Extinction rate of a population with one-way infection and pair annihilation

Each site of an infinite chain is empty (0) or holds a particle (1). Strings of adjacent sites change as follows:
1 → 0 at rate 1
10 → 11 at rate 1
11 → 00 at rate 0.5
Bound the gap α above the empty state: the supremum of the rates at which the mean particle number decays exponentially from every finite start.

Bounds are rounded outwards (lower ones down, upper ones up). The percentage width comes from the printed bounds.

Let [w] count the occurrences of a pattern w, with * for any site, and let a prime denote the expected rate of change. Empty sites can be eliminated, as in [10] = [1] − [11]. Then
[1]′ = −2[11]
[11]′ = [1] − 3.5[11] + [1*1] − 2[111]
[1*1]′ = [11] − 2[1*1] − 2[111] + [1**1] − 0.5[1*11] − 1.5[11*1]
[111]′ = [11] + [1*1] − 6[111] + [1*11] − 2[1111]

Lower bounds. These equations need not close. It is enough to find a combination F, at least a multiple of the particle number, with F′ ≤ −γF in every finite configuration; then α ≥ γ.
- F = [1] has F′ = −2[11]. On the configurations 1, 11, 101, 111, 1001, 1011, 1101, 1111, −F′/F is 0, 1.00, 0, 1.33, 0, 0.67, 0.67, 1.50. In general −F′ = 2[11] ≥ 0, which does not show decay.
- F = 2[1] − [11] = [1] + [01] has F′ = −[1] − 0.5[11] − [1*1] + 2[111]. On the configurations 1, 11, 101, 111, 1001, 1011, 1101, 1111, −F′/F is 0.50, 0.83, 0.75, 0.75, 0.50, 0.90, 0.90, 0.70. In general −F′ − 0.5F = [011] + [101] ≥ 0, so α ≥ 0.5.
- F = 50[1] − 33[11] − 6[1*1] + 12[111] = 23[1] + 15[01] + 6[001] + 6[010] has F′ = −33[1] + 21.5[11] − 9[1*1] + 6[111] − 6[1**1] + 15[1*11] + 9[11*1] − 24[1111]. On the configurations 1, 11, 101, 111, 1001, 1011, 1101, 1111, −F′/F is 0.66, 0.66, 0.80, 0.66, 0.72, 0.70, 0.75, 0.70. In general −F′ − 0.65F = 0.5[01] + 0.9[101] + 3[0101] + 0.45[0110] + 6[1001] + 9[1010] + 5.55[1111] ≥ 0, so α ≥ 0.65.

Upper bounds. Ending the process once its particles span more than 3 sites only speeds the decay. The shapes 1, 11, 101, 111 then have the generator G = [[−2,1,0,0], [2,−3.5,0,1], [2,0,−4,1], [1,2,1,−5]]. The vector f = (23, 26, 22, 23) has −Gf = (20, 22, 19, 18) ≤ 0.870f, so α ≤ 0.870. Widths 2, 4, 6, 9, 12 with f optimized give 1.15, 0.752, 0.690, 0.6757, 0.67435 (the last in 4 s).

An F with F′ ≥ −γF likewise gives α ≤ γ. Linear programs over the patterns up to each length, verified in integers, give:
length | α ≥ | α ≤ | seconds
1 | none | 2.00 | 0.2
2 | 0.500 | 1.12 | 0.2
3 | 0.660 | 0.823 | 0.2
4 | 0.6721 | 0.725 | 0.2
5 | 0.67392 | 0.694 | 0.2
6 | 0.67417 | 0.6825 | 0.4
8 | 0.67422 | 0.6758 | 5

So 0.67422 ≤ α ≤ 0.67435, a width of 0.019% of the upper bound. Of the lengths tried, 2 is the first to prove exponential extinction.